Seven protons in the 0i13/2 shell with a 1/r repulsion: bounds on the lowest I = 5/2 level

Seven protons occupy one j = 13/2 orbit, a finite basis of 14 states. In MeV,
H = 2 n₀ + 1.76 n₂ + 1.59 n₄ + 1.49 n₆ + 1.43 n₈ + 1.41 n₁₀ + 1.47 n₁₂,
where n_J counts the pairs of angular momentum J = 0, 2, …, 12. The pair energies are the matrix elements of 1/r between oscillator orbitals, scaled and rounded. Bound E, the lowest of the seven levels with total spin I = 5/2.

Bounds are rounded outwards (lower ones down, upper ones up), and the certificate's collected terms down. Gaps and percentages come from the printed numbers.

⟨H⟩ depends only on the mean n_J ≥ 0, so minimizing it under any conditions that every state obeys bounds E from below. There are 7·6/2 = 21 pairs, so E ≥ 21·1.41 = 29.61. Written as a sum over pairs, I² fixes X = 6 n₂ + 20 n₄ + 42 n₆ + 72 n₈ + 110 n₁₀ + 156 n₁₂ at I(I + 1) + 7·5·j(j + 1) = 35/4 + 6825/4 = 1715. These sum rules give 29.923, at n₈ = 595/38 and n₁₀ = 203/38.

The square of the rank-k multipole operator (k = 2, …, 13) can't be negative. Recoupled into pairs, it is G_k = 7 + 2 Σ R_k(J) n_J ≥ 0, with R_k(J) = −14{13/2 13/2 J; 13/2 13/2 k} (a 6j symbol). With v particles unpaired (the seniority), the quasi-spin Casimir gives n₀ = (7 − v)(9 − v)/28. The levels divide into 1 with v = 3, 4 with v = 5 and 2 with v = 7, so n₀ ≤ 6/7.

Of these 13 inequalities the minimum violates four. Each step imposes the violated one that raises the bound most. Bounds come from the unrounded minima.
1. G₂ = 7 + (260 n₀ + 213 n₂ + 115 n₄ − 6 n₆ − 106 n₈ − 125 n₁₀ + 13 n₁₂)/130 is −10.9 there. Imposing G₂ ≥ 0 gives E ≥ 30.661, at n₆ ≈ 10.836, n₁₀ ≈ 7.081 and n₁₂ ≈ 3.084. In its place, G₁₀ (which was −4.7) would give 30.126, G₉ (which was −4.7) would give 30.062 and G₅ (which was −0.47) would give 29.934.
2. G₁₁ ≈ 7 − 2 n₀ + 0.6231 n₂ + 0.224 n₄ − 0.8221 n₆ − 0.3367 n₈ − 0.0335 n₁₀ − 0.0007 n₁₂ is −2.15 there. Imposing G₁₁ ≥ 0 gives E ≥ 30.701, at n₄ ≈ 1.24, n₆ ≈ 4.65, n₈ ≈ 10.27 and n₁₂ ≈ 4.85. In its place, G₇ (which was −5.1) would give 30.662.
3. G₅ = 7 − (184756 n₀ + 39083 n₂ − 81415 n₄ − 2886 n₆ + 64614 n₈ − 60159 n₁₀ + 73931 n₁₂)/92378 is −2.8 there. Imposing G₅ ≥ 0 gives E ≥ 30.702, at n₄ ≈ 1.281, n₆ ≈ 5.389, n₈ ≈ 8.315, n₁₀ ≈ 1.607 and n₁₂ ≈ 4.408.
Now all 13 hold. For a certificate, subtract the conditions with rounded multipliers, collect terms, and give all 21 pairs the lowest coefficient:
H ≥ H − 0.0744 G₂ − 0.0204 G₁₁ − 0.000342 G₅ + 0.000415 (X − 1715)
≥ −1.37772 + 1.89268 n₀ + 1.62802 n₂ + 1.52761 n₄ + 1.52762 n₆ + 1.52765 n₈ + 1.52764 n₁₀ + 1.52758 n₁₂
≥ −1.37772 + 21·1.52758 ≥ 30.701. The unrounded certificate, which isn't printed, proves the stronger 30.702.
Leaving out one group at a time, the linear program falls to 30.062 without the even-rank G_k and to 30.661 without the odd-rank G_k, and can spare seniority.

Trial states in this sector bound E from above. The one of seniority 3, with n_J ≈ 0.86, 1.06, 2.31, 2.90, 5.05, 4.33, 4.49, gives E ≤ 31.505. One of greatest G₂, with n_J ≈ 0.29, 2.00, 2.57, 4.23, 2.63, 3.58, 5.71, gives E ≤ 31.675. The best I = 5/2 vector in 162 determinants (30 ms), with n_J ≈ 0.01, 0.66, 2.21, 4.59, 4.93, 4.83, 3.77, gives E ≤ 30.937. The best vector's excess of 0.236 MeV over 30.701 comes from the certificate's terms (multiplier times value in the unrounded state), led by 0.0744·1.56 for G₂ (49%), 0.10044·0.661 for n₂ (28%) and 0.0204·2.29 for G₁₁ (20%).

For O of the form a†a†a† (T1) or a†a†a (T2), the three-body terms of O†O + OO† ≥ 0 cancel, which leaves 34 matrix conditions on the n_J, of size ≤ 7. Step 3 violates 19, above all T2 at rank 9/2. That one implies −119 n₀ + 127 n₂ + 138 n₄ − 37 n₆ − 23 n₈ + 53 n₁₀ − 31 n₁₂ ≥ 0, where step 3 has −265, and this cut alone gives 30.704. With all 34, a minimum (uncertified) has n_J ≈ 0.01, 0.63, 2.15, 4.54, 5.07, 4.99, 3.61.
conditions | E ≥ | gap | time
sum rules | 29.923 | 172% | <1 ms
linear program | 30.702 | 40% | 1 ms
+ T1 | 30.880 | 9.7% | 20 ms
+ T2 | 30.900 | 6.3% | 40 ms
Gaps to the upper bound are shares of the 0.59 MeV spread of the pair energies. So 30.900 ≤ E ≤ 30.937 MeV, with the lower bound from the T2 row, whose own certificate isn't printed.

Adding ⟨H⟩ ≤ 30.94 and extremizing each n_J encloses its mean in the true lowest state.
J | linear program | + T1, T2
0 | 0.00 to 0.66 | 0.00 to 0.14
2 | 0.00 to 1.91 | 0.46 to 0.94
4 | 0.00 to 5.47 | 1.50 to 3.41
6 | 0.81 to 8.08 | 3.10 to 5.72
8 | 0.89 to 10.12 | 2.86 to 6.87
10 | 0.50 to 11.53 | 2.79 to 7.77
12 | 1.14 to 5.47 | 2.65 to 4.44